Gap of the spin-3/2 XXZ ferromagnet with kinks

An infinite spin-3/2 chain has H = Σhᵢ, with h = 9/4 − SᶻSᶻ′ − (3/5)(SˣSˣ′ + SʸSʸ′) + (6/5)(Sᶻ − Sᶻ′), where the prime marks the right site. Bound Δ, the infimum of the positive spectrum above the two polarized states and the kinks from down on the left to up on the right.

All bounds are rounded outwards (lower ones down, upper ones up). The percentage width comes from the printed bounds, as does the percentage after “at least”, which is rounded down.

Count Sᶻ + 3/2 particles on each site. A diagonal similarity turns −H into a Markov generator. A particle hops from a site with a to a neighbour with b at rate u(a)v(b) times 9/10 to the right and 1/10 to the left, where u(1…3) = 1, 2, 3 and v(0…2) = 3, 2, 1. By occupations, minus the generator has these nonzero blocks on one bond:
01 10 (and 1 more with this spectrum): [[3,−3], [−27,27]]/10, eigenvalues 0, 3
02 11 20 (and 1 more with this spectrum): [[3,−3,0], [−9,10,−1], [0,−27,27]]/5, characteristic polynomial x(25x² − 200x + 327), eigenvalues 0, (20 − √73)/5, (20 + √73)/5
03 12 21 30: [[9,−9,0,0], [−9,13,−4,0], [0,−36,37,−1], [0,0,−81,81]]/10, characteristic polynomial x(25x³ − 350x² + 1351x − 1386), eigenvalues 0, 1.64, 4.07, 8.29
The largest eigenvalue of any block is at most 83/10. The slowest blocks on two bonds are
001 010 100 (and 1 more with this spectrum): [[3,−3,0], [−27,30,−3], [0,−27,27]]/10, eigenvalues 0, 21/10, 39/10
002 011 020 101 110 200 (and 1 more with this spectrum): [[6,−6,0,0,0,0], [−18,23,−2,−3,0,0], [0,−54,60,0,−6,0], [0,−27,0,30,−3,0], [0,0,−18,−27,47,−2], [0,0,0,0,−54,54]]/10, eigenvalues 0, 1.79, 3.32, 4.09, 5.77, …
3 particles (and 1 more with this spectrum): eigenvalues 0, 1.41, 2.67, 3.62, 4.74, …
4 particles (and 1 more with this spectrum): eigenvalues 0, 1.70, 2.92, 3.70, 4.74, …

Upper bounds. A lone particle or hole has the band w(1 − (3/5)cos k), with w = 3, so Δ ≤ 6/5. A kink's sector has exactly one zero mode, so by min–max the second level of any truncation is at least Δ. The configurations …0033…, …001233…, …0010233…, …002133…, …0013233… give [[9,−9,0,0,0], [−9,19,−3,−4,−3], [0,−27,39,0,0], [0,−36,0,49,0], [0,−27,0,0,39]]/10, whose lowest level is about 0.125 and whose second is at most 1.71. A droplet, a few particles in the empty chain or holes in the full one, has no zero mode, so its first level counts. It is taken up to translation, at k = 0. Keeping more and more configurations, and leaving out sectors that repeat a last bound:
sector of | configurations kept | Δ ≤ | seconds, including any abandoned larger truncations
…0033… | 5, 22, 198 | 1.71, 1.27, 1.079 | 0.7
…00133… | 7, 27, 232 | 2.28, 1.46, 1.18 | 0.7
…00200… | 3, 5, 9, 15, 31 | 2.71, 2.43, 2.35, 2.34, 2.34 | 0.05
…00300… | 6, 15, 45, 120, 496 | 4.09, 3.50, 3.37, 3.36, 3.36 | 1
…003100… | 10, 31, 122, 441 | 5.32, 4.50, 4.27, 4.25 | 1

Lower bounds. Let εₘ be the least nonzero level of m consecutive terms with open ends. Terms more than 1 apart commute, so their products are ≥ 0, and ‖h‖ ≤ 8.3. Squaring the block and adding its translates, as Knabe did, then gives Δ ≥ (mεₘ − 8.3)/(m − 1), which no length below makes positive. More flexibly, a semidefinite program makes Σᵢⱼhᵢhⱼ/(m − |i − j|) − γΣhᵢ/m + Y⊗1 − 1⊗Y ≥ 0 on the block, where Y acts on the excited states of m − 1 terms, within each class of strings that they connect. Over all translates Y cancels and only distant products are missing, so H² ≥ γH and Δ ≥ γ.
m | largest matrix | εₘ ≥ | particles in it | unknowns in Y | γ | seconds
2 | 12 | 1.411 | 3 | 14 | 1.041 | 0.07
3 | 44 | 1.233 | 6 | 258 | 1.065 | 0.3
4 | 155 | 1.174 | 6 | 3918 | 1.067 | 17
5 | 580 | 1.126 | 9 | – | not run | 2

What mattered at m = 3. Each version of that inequality is limited by a worst block state (uncertified), whose products at distance 0, 1, … add up to about the best γ, in units of its energy. With Y = 0 it has 16, 68, 16% of its energy on successive terms, whereas Y forces equal shares.
version | % of its energy in the leading parts of h, by particles n on the bond | products by distance | γ
Y = 0 | n = 3: 62, n = 1: 11, n = 5: 11, n = 2: 8, the rest: 8 | 2.095, −1.252, 0.002 | 0.845
no products beyond distance 1 | n = 3: 46, n = 1: 21, n = 5: 21, n = 2: 6, the rest: 6 | 2.306, −1.246 | 1.060
full | n = 3: 45.0, n = 1: 20.7, n = 5: 20.7, n = 2: 6.8, the rest: 6.8 | 2.317, −1.253, 0.001 | 1.065

So 1.067 ≤ Δ ≤ 1.079, a width of 1.1% of the upper bound. The sector of …0033… therefore has a level at least 10% below the lone particle's and hole's bands.